Strictly correlated electrons in Ar⁻ 1s² (2s,2p)⁸ (3s,3p)⁸ (4s,4p)¹

In the continuum and atomic units, Ar⁻ is given a spherical model density ρ by Slater's rules, with ζ rounded to two decimals. Each shell's radial distribution is ∝ r²ⁿ exp(−2ζr): 1s² has n = 1, ζ = 18 − 0.3 = 17.7; (2s,2p)⁸ has n = 2, ζ = (18 − 7·0.35 − 2·0.85)/2 → 6.93; (3s,3p)⁸ has n = 3, ζ = (18 − 7·0.35 − 8·0.85 − 2)/3 → 2.25; (4s,4p)¹ has n = 3.7, ζ = (18 − 8·0.85 − 10)/3.7 → 0.32. Pairs at distance d repel with w = 1/d. V is the least mean repulsion of any plan, a joint distribution of the 19 positions with density ρ.

Bounds on V are rounded outwards (lower ones down, upper ones up), and percentages come from the printed numbers unless stated otherwise. Lieb and Oxford's integral is replaced by an upper bound, and each ⟨1/r⟩_k is rounded up.

Per electron, the shells have
shell | ⟨1/r⟩ | ⟨r⟩ | ⟨r²⟩ | mean 1/d with itself and later shells
1s | 17.7 | 0.0847 | 0.00958 | 11.06, 3.412, 0.7500, 0.08649
2sp | 3.46 | 0.361 | 0.156 | 2.518, 0.7473, 0.08649
3sp | 0.750 | 1.56 | 2.77 | 0.5808, 0.08648
4sp | 0.0865 | 13.1 | 193 | 0.06885
The Hartree energy is U = ½∬ρρ/d ≈ 2·11.06 + 16·3.412 + 16·0.7500 + 2·0.08649 + 32·2.518 + 64·0.7473 + 8·0.08649 + 32·0.5808 + 8·0.08648 + 0.5·0.06885 ≈ 237.3. The unrounded terms give 237.286, which is used below.

Lieb and Oxford's inequality gives V ≥ U − 1.68∫ρ^(4/3) ≥ U − 1.68·38.1 ≥ 173.

A simple plan puts electron k in the k-th concentric shell of unit charge, in a random direction. By Newton's theorem it sees the inner ones as central charges, so V ≤ Σ(k − 1)⟨1/r⟩_k ≤ 1·10.2 + 2·6.20 + 3·4.59 + 4·3.76 + 5·3.20 + 6·2.77 + 7·2.40 + 8·2.05 + 9·1.67 + 10·1.25 + 11·0.973 + 12·0.822 + 13·0.719 + 14·0.636 + 15·0.562 + 16·0.488 + 17·0.385 + 18·0.0863 ≤ 208.

Upper bounds. The mean number N(r) within r is 1, 2, … at r = 0.0737, 0.132, 0.193, 0.244, 0.290, 0.337, 0.388, 0.450, 0.536, 0.689, 0.927, 1.13, 1.31, 1.48, 1.67, 1.90, 2.24, 4.23. Cut ρ into 1900 thin shells of equal weight, deal them into 100 equally likely configurations, optimize each one's angles and rotate it at random. Placing electrons at N(r) = t, 1 + t, 2 + t, … for 0 < t < 1 gives V ≤ 186.06, the zigzag t, 2 − t, 2 + t, 4 − t, 4 + t, … gives 185.29, and annealing the deal gives 185.22 (18 s).

Lower bounds. Suppose w ≥ g = u(r) + u(r′) + Σ_{l≤L} K_l(r, r′) P_l(cos θ) at all radii and mutual angles θ, where each kernel K_l is positive semidefinite. Summed over all pairs and self-pairs, its term is a sum of squared multipole moments, which average at least those of ρ (zero for l > 0). So V ≥ 18∫ρu + ½∬ρρK₀ − ½Σ∫ρK_l(r, r). A semidefinite program finds g in 20 radial splines, and interval arithmetic checks it everywhere, lowering it slightly where needed. Gaps to the best plan are relative to U − V ≈ 52.1:
L | unknowns | V ≥ | gap | time | g at r = r′ = 0.6
0 | 210 | 149.18 | 69% | 9 s | 0.828
1 | 420 | 180.25 | 9.5% | 20 s | 1.152 + 0.412 cos θ
2 | 630 | 184.13 | 2.1% | 25 s | 1.241 + 0.555 cos θ + 0.141 P₂
3 | 840 | 184.85 | 0.71% | 28 s | 1.285 + 0.646 cos θ + 0.233 P₂ + 0.047 P₃
4 | 1050 | no gain | 0.71% | 31 s | 1.288 + 0.651 cos θ + 0.238 P₂ + 0.049 P₃ + 0.002 P₄

So 184.85 ≤ V ≤ 185.22, and rounding outwards, −52.44 ≤ V − U ≤ −52.06. What follows is uncertified. In the best plan, multipole fluctuations account for 4% of the unrounded gap (l = 1), 5% (l = 2) and 8% (l = 3). The rest is any other l, w − g on the plan's pairs, and discretization. The point-charge-plus-continuum model of V − U, −1.451∫ρ^(4/3) + 0.005317∫|∇ρ|²/ρ^(4/3) ≈ −55.15 + 3.17 = −51.98, is too shallow, missing that bracket by 0.15% of U − V.

The bound's derivative approximates the Kantorovich potential v = δV/δρ; a trap −v would balance the repulsion. The last three columns are averages over the best plan, for an electron at r and for the count within r:
r | N(r) | ρ | v − v(17) | r² × outward force | distance to nearest neighbour | count's variance
0.031 | 0.20 | 1187 | 45.3 | 0.04 | 0.15 | 0.2
0.054 | 0.61 | 541 | 44.1 | 0.18 | 0.14 | 0.2
0.17 | 2.60 | 46 | 35.7 | 1.92 | 0.18 | 0.3
0.27 | 4.56 | 24 | 30.0 | 3.58 | 0.27 | 0.2
0.36 | 6.47 | 12 | 26.1 | 5.01 | 0.32 | 0.5
0.49 | 8.52 | 3.9 | 21.8 | 6.68 | 0.41 | 0.5
0.8 | 10.47 | 0.50 | 15.6 | 9.26 | 0.67 | 0.3
1.2 | 12.38 | 0.31 | 11.3 | 11.32 | 1.0 | 0.6
1.6 | 14.64 | 0.16 | 8.82 | 12.98 | 1.3 | 0.3
2 | 16.35 | 0.065 | 7.13 | 14.10 | 1.6 | 0.5
12 | 18.44 | 5.1×10⁻⁵ | 0.439 | 17.97 | 11 | 0.2
17 | 18.81 | 1.4×10⁻⁵ | 0 | 18.11 | 16 | 0.2

How closely the rounded series for g follow w at r = r′ = 0.6:
θ | w | L = 1 | L = 2 | L = 4
15° | 6.384 | 1.550 | 1.904 | 2.172
30° | 3.220 | 1.509 | 1.810 | 2.016
45° | 2.178 | 1.443 | 1.669 | 1.798
60° | 1.667 | 1.358 | 1.501 | 1.562
75° | 1.369 | 1.259 | 1.328 | 1.345
90° | 1.179 | 1.152 | 1.171 | 1.170
105° | 1.050 | 1.045 | 1.041 | 1.042
120° | 0.962 | 0.946 | 0.946 | 0.954
150° | 0.863 | 0.795 | 0.848 | 0.857
180° | 0.833 | 0.740 | 0.827 | 0.828

Each program's dual is a relaxed pair distribution. In any plan 19 + 2⟨Σ_{i<j} P_l(cos θ)⟩ is a mean square, but these distributions need to keep it nonnegative only for l ≤ L:
l | L = 1 | L = 2 | L = 4 | plan
1 | 0.3 | 0.8 | 0.7 | 1.0
2 | −131 | 2.3 | 1.4 | 2.7
3 | 43 | −101 | 3 | 2.9
4 | 122 | 125 | 17 | 11
5 | −9 | −8 | 51 | 26
6 | −48 | 88 | 31 | 20